Two-electron density-matrix bounds for SiSe, (10e, 8o)

The bond length is set to 2.07 Å. H is the Coulomb Hamiltonian of 10 electrons in the 8 natural orbitals of a ¹A₁ CASSCF/cc-pVTZ solution, with 19 inner orbitals (10 a₁, 1 a₂, 4 b₁, 4 b₂) kept full. This finite model is defined by its integrals in double precision, and its lower bounds say nothing about the continuum.

Orbitals (C2v labels; main atomic weights):
1 (a₁): mainly s (σ); Se 4s 83%, Si 3s 12%
2 (a₁): σ on Si; Si 3s 71%, Si 3p 25%
3 (a₁): σ; Se 4p 70%, Si 3p 19%
4 (b₁), 5 (b₂): π; Se 4p 75%, Si 3p 24%
6 (b₁), 7 (b₂): π*; Si 3p 66%, Se 4p 24%, non-valence 10%
8 (a₁): σ*; Si 3p 37%, Se 4p 27%, non-valence 17%

The determinant Φ with occupations |22222000⟩ lies at −2688.8443 hartree. E is H's lowest singlet eigenvalue, in millihartree (mEh) from there, and −E will be called the correlation energy. How closely does each positivity condition bound E, and what does it forbid?

Energy bounds are rounded outwards (lower ones down, upper ones up). The gaps and percentages that follow come from the printed numbers, and are rounded down where marked ≥.

⟨H⟩ is linear in the one- and two-electron density matrices (the moments), so its minimum under conditions that every state obeys is a lower bound, here certified in interval arithmetic. The minimizing moments are called the optimum. With annihilators a, occupations n = a†a and their total N, ⟨B†B⟩ ≥ 0 for any linear combination B of monomials aa (D), a†a† (Q) or a†a (G). For aaa (T1) or a†aa (T2), the three-electron terms cancel in ⟨B†B + BB†⟩ ≥ 0. The moments are spin-invariant, and obey the sum rules ⟨X(N − 10)⟩ = ⟨XS_z⟩ = 0 for X = 1 or a†a. So the 10 electrons form 15 singlet and 30 triplet pairs, and the 6 holes 6 and 9. The 352 distinct moments fill blocks of these sizes.
operators | A₁ | A₂ | B₁ | B₂
D, Q, spin 0 | 16 | 4 | 8 | 8
D, Q, spin 1 | 8 | 4 | 8 | 8
G, spin 0 | 24 | 8 | 16 | 16
G, spin 1 | 24 | 8 | 16 | 16
T1, spin 1/2 | 52 | 32 | 42 | 42
T1, spin 3/2 | 12 | 16 | 14 | 14
T2, spin 1/2 | 160 | 96 | 128 | 128
T2, spin 3/2 | 64 | 48 | 56 | 56

H couples Φ by V = 117 mEh to a function with occupations |22211110⟩ that lies Δ = 653 above it, so those two alone reach about Δ/2 − √(V² + Δ²/4) = −20. Full CI (328 ¹A₁ functions) gives a state Ψ with the leading weights |22222000⟩ 0.928, |22211110⟩ 0.016, |22202200⟩ 0.012, |22220020⟩ 0.012, |22112101⟩ 0.0075, |22121011⟩ 0.0075 and occupations 1.996, 1.988, 1.971, 1.947, 1.947, 0.060, 0.060, 0.030. Ψ proves E ≤ −72.045 and is numerically exact, so a lower bound's gap to that is its own slack. Among cheaper upper bounds, CISD (44 functions) gives −66.0, CISDT (127 functions) gives −68.2 and CISDTQ (251 functions) gives −71.71.

In the ladder, Pauli caps each spin orbital at one electron. An eigenvalue is the least value of a condition's mean square over B with coefficients of norm 1, and the last column has those below −10⁻⁵ of the next two conditions, at each optimum.
conditions | E ≥ | gap | gap over −E | seconds | eigenvalues
D | −5578 | 5505.955 | 7642% | 0.1 | Q −3.8, G −19
D+Pauli | −3516 | 3443.955 | 4780% | 0.1 | Q −1.0, G −6.8
DQ | −402 | 329.955 | 458% | 0.2 | G −1.3, T1 −0.29
DG | −103.4 | 31.355 | 44% | 0.2 | Q −0.082, T1 −0.063
DQG | −79.10 | 7.055 | 9.8% | 0.3 | T1 −0.0070, T2 −0.012
DQG+T1 | −76.52 | 4.475 | 6.2% | 0.7 | T2 −0.0037
DQG+T2 | −72.469 | 0.424 | 0.59% | 3.2 | –
DQG+T1+T2 | −72.469 | 0.424 | 0.59% | 3.5 | –

D alone lets orbital 1 [mainly s (σ)] hold 4.48 electrons, and Pauli closes 37% of the D gap.

The D+Pauli optimum violates Q, for example on orbitals 1 [mainly s (σ)] and 3 [σ]. Take B₁ = a†₃↑a†₃↓ and B₂ = a†₁↑a†₁↓.
rounded mean of | Ψ | D+Pauli
B₁†B₁ = (1−n₃↑)(1−n₃↓) = 1 − n₃↑ − n₃↓ + n₃↑n₃↓ | 0.006 | 1.253
B₂†B₂ = (1−n₁↑)(1−n₁↓) = 1 − n₁↑ − n₁↓ + n₁↑n₁↓ | 0.001 | 0.588
B₁†B₂ = a₃↓a₃↑a†₁↑a†₁↓ = a†₁↑a†₁↓a₃↓a₃↑ | 0.002 | −1.731
In the last column the cross term's size exceeds the Cauchy–Schwarz limit √(1.253×0.588) = 0.858. For B = B₁ + B₂, ⟨B†B⟩ = 1.253 + 0.588 − 2×1.731 = −1.621, against 0.011 in Ψ. In all, Q closes 90% of the D+Pauli gap. Imposing this 2×2 block alone gives E ≥ −3435, or 2.6% of the gain from Q. All of Q on these 2 orbitals gives E ≥ −3313, or 6.5% of that gain.

The DQ optimum violates G, for example on orbitals 4, 5 [π] and 6, 7 [π*]. Take B₁ = a†₆↓a₄↓, B₂ = a†₇↓a₅↓ and B₃ = a†₄↑a₆↑.
rounded mean of | Ψ | DQ
B₁†B₁ = n₄↓(1−n₆↓) = n₄↓ − n₄↓n₆↓ | 0.968 | 0.841
B₂†B₂ = n₅↓(1−n₇↓) = n₅↓ − n₅↓n₇↓ | 0.968 | 0.841
B₃†B₃ = (1−n₄↑)n₆↑ = n₆↑ − n₄↑n₆↑ | 0.025 | 0.147
B₁†B₂ = a†₄↓a₆↓a†₇↓a₅↓ = −a†₄↓a†₇↓a₆↓a₅↓ | 0.020 | 0.010
B₁†B₃ = a†₄↓a₆↓a†₄↑a₆↑ = a†₄↑a†₄↓a₆↓a₆↑ | −0.110 | −0.350
B₂†B₃ = a†₅↓a₇↓a†₄↑a₆↑ = a†₄↑a†₅↓a₇↓a₆↑ | −0.073 | −0.340
For B = B₁ + B₂ + 2B₃, the last column gives ⟨B†B⟩ = 0.841 + 0.841 + 4×0.147 + 2×0.010 − 4×0.350 − 4×0.340 = −0.470, against 1.344 in Ψ. In all, G closes 98% of the DQ gap. Imposing this 3×3 block alone gives E ≥ −393, or 2.8% of the gain from G. All of G on these 4 orbitals gives E ≥ −299, or 32% of that gain.

The DG optimum violates Q, for example on orbitals 4 [π] and 6 [π*]. Take B₁ = a†₆↑a†₆↓ and B₂ = a†₄↑a†₄↓.
rounded mean of | Ψ | DG
B₁†B₁ = (1−n₆↑)(1−n₆↓) = 1 − n₆↑ − n₆↓ + n₆↑n₆↓ | 0.957 | 0.943
B₂†B₂ = (1−n₄↑)(1−n₄↓) = 1 − n₄↑ − n₄↓ + n₄↑n₄↓ | 0.014 | 0.012
B₁†B₂ = a₆↓a₆↑a†₄↑a†₄↓ = a†₄↑a†₄↓a₆↓a₆↑ | −0.110 | −0.144
In the last column the cross term's size exceeds the Cauchy–Schwarz limit √(0.943×0.012) = 0.106. For B = B₁ + 5B₂, ⟨B†B⟩ = 0.943 + 25×0.012 − 10×0.144 = −0.197, against 0.207 in Ψ. In all, Q closes 77% of the DG gap. Imposing this 2×2 block alone gains next to nothing. All of Q on these 2 orbitals gains next to nothing.

The DQG optimum violates T1, for example on orbitals 2 [σ on Si], 4, 5 [π] and 6, 7 [π*]. Take B₁ = a₅↑a₄↑a₂↑ and B₂ = a₇↑a₆↑a₂↑ (braces are anticommutators).
rounded mean of | Ψ | DQG
{B₁†, B₁} = n₂↑n₄↑n₅↑ + (1−n₂↑)(1−n₄↑)(1−n₅↑) = 1 − n₂↑ − n₄↑ − n₅↑ + n₂↑n₄↑ + n₂↑n₅↑ + n₄↑n₅↑ | 0.9450 | 0.9400
{B₂†, B₂} = n₂↑n₆↑n₇↑ + (1−n₂↑)(1−n₆↑)(1−n₇↑) | 0.0040 | −0.0003
{B₁†, B₂} = [n₂↑ + (1−n₂↑)]a†₄↑a†₅↑a₇↑a₆↑ = a†₄↑a†₅↑a₇↑a₆↑ | −0.0457 | −0.0386
The last column's −0.0003 for B₂ is already impossible, and the cross term makes it worse. For B = B₁ + 15B₂, ⟨B†B + BB†⟩ = 0.9400 − 225×0.0003 − 30×0.0386 = −0.2855, against 0.4740 in Ψ. In all, T1 closes 37% of the DQG gap. Imposing this 2×2 block alone gives E ≥ −79.03, or 2.7% of the gain from T1. All of T1 on these 5 orbitals gives E ≥ −78.79, or 12% of that gain.

The DQG optimum violates T2, for example on orbitals 2 [σ on Si], 4 [π] and 7 [π*]. Take B₁ = a†₄↑a₇↑a₂↑ and B₂ = a†₄↓a₇↓a₂↑.
rounded mean of | Ψ | DQG
{B₁†, B₁} = n₂↑(1−n₄↑)n₇↑ + (1−n₂↑)n₄↑(1−n₇↑) = n₄↑ − n₂↑n₄↑ + n₂↑n₇↑ − n₄↑n₇↑ | 0.0071 | 0.0012
{B₂†, B₂} = n₂↑(1−n₄↓)n₇↓ + (1−n₂↑)n₄↓(1−n₇↓) | 0.0072 | 0.0011
{B₁†, B₂} = −[n₂↑ + (1−n₂↑)]a†₄↓a†₇↑a₇↓a₄↑ = −a†₄↓a†₇↑a₇↓a₄↑ | −0.0024 | −0.0049
In the last column the cross term's size exceeds the Cauchy–Schwarz limit √(0.0012×0.0011) = 0.0011. For B = B₁ + B₂, ⟨B†B + BB†⟩ = 0.0012 + 0.0011 − 2×0.0049 = −0.0075, against 0.0095 in Ψ. In all, T2 closes 94% of the DQG gap. Imposing this 2×2 block alone gives E ≥ −79.02, or 1.2% of the gain from T2. All of T2 on these 3 orbitals gives E ≥ −78.91, or 2.9% of that gain.

The DQG+T1 optimum violates T2, for example on orbitals 2 [σ on Si], 3 [σ] and 8 [σ*]. Take B₁ = a†₃↓a₃↑a₂↑, B₂ = a†₂↓a₃↑a₂↑ and B₃ = a†₈↓a₈↑a₃↑.
rounded mean of | Ψ | DQG+T1
{B₁†, B₁} = n₂↑n₃↑(1−n₃↓) + (1−n₂↑)(1−n₃↑)n₃↓ = n₃↓ + n₂↑n₃↑ − n₂↑n₃↓ − n₃↑n₃↓ | 0.0085 | 0.0083
{B₂†, B₂} = n₂↑(1−n₂↓)n₃↑ + (1−n₂↑)n₂↓(1−n₃↑) | 0.0007 | 0.0015
{B₃†, B₃} = n₃↑n₈↑(1−n₈↓) + (1−n₃↑)(1−n₈↑)n₈↓ | 0.0016 | 0.0007
{B₁†, B₂} = −[n₂↑n₃↑ − (1−n₂↑)(1−n₃↑)]a†₂↓a₃↓ = (1 − n₂↑ − n₃↑)a†₂↓a₃↓ | −0.0020 | −0.0035
{B₁†, B₃} = −[n₃↑ + (1−n₃↑)]a†₂↑a†₈↓a₈↑a₃↓ = −a†₂↑a†₈↓a₈↑a₃↓ | −0.0021 | −0.0020
{B₂†, B₃} = −[n₃↑ + (1−n₃↑)]a†₂↑a†₈↓a₈↑a₂↓ = −a†₂↑a†₈↓a₈↑a₂↓ | 0.0006 | −0.0002
For B = B₁ + 2B₂ + 2B₃, the last column gives ⟨B†B + BB†⟩ = 0.0083 + 4×0.0015 + 4×0.0007 − 4×0.0035 − 4×0.0020 − 8×0.0002 = −0.0065, against 0.0061 in Ψ. In all, T2 closes 91% of the DQG+T1 gap. Imposing this 3×3 block alone gives E ≥ −76.48, or 1.0% of the gain from T2. All of T2 on these 3 orbitals gives E ≥ −76.24, or 6.9% of that gain.

The optima's moments, here and above, are uncertified. In this selection, n with no arrow counts both spins, and S is an orbital's spin.
rounded mean of | Ψ | DQG+T1+T2 | DQG+T1 | DQG | DQ
n₁ | 1.996 | 1.996 | 1.995 | 1.994 | 1.991
n₂ | 1.988 | 1.988 | 1.983 | 1.981 | 1.921
n₃ | 1.971 | 1.970 | 1.968 | 1.967 | 1.745
n₄, n₅ | 1.947 | 1.946 | 1.941 | 1.938 | 1.705
n₆, n₇ | 0.060 | 0.062 | 0.070 | 0.074 | 0.317
n₈ | 0.030 | 0.030 | 0.033 | 0.035 | 0.300
a†₆↑a†₆↓a₄↓a₄↑ | −0.110 | −0.111 | −0.115 | −0.121 | −0.350
a†₈↑a†₈↓a₃↓a₃↑ | −0.061 | −0.062 | −0.068 | −0.074 | −0.333
a†₆↑a†₆↓a₂↓a₂↑ | −0.043 | −0.044 | −0.048 | −0.051 | −0.075
S₄·S₆ | −0.016 | −0.016 | −0.017 | −0.013 | −0.016
S₃·S₈ | −0.012 | −0.012 | −0.012 | −0.011 | −0.003

So −72.469 ≤ E ≤ −72.045. CISD provably holds at least 66.0/79.10 ≥ 83.4% of the correlation energy by DQG, and 66.0/72.469 ≥ 91.0% by DQG+T1+T2.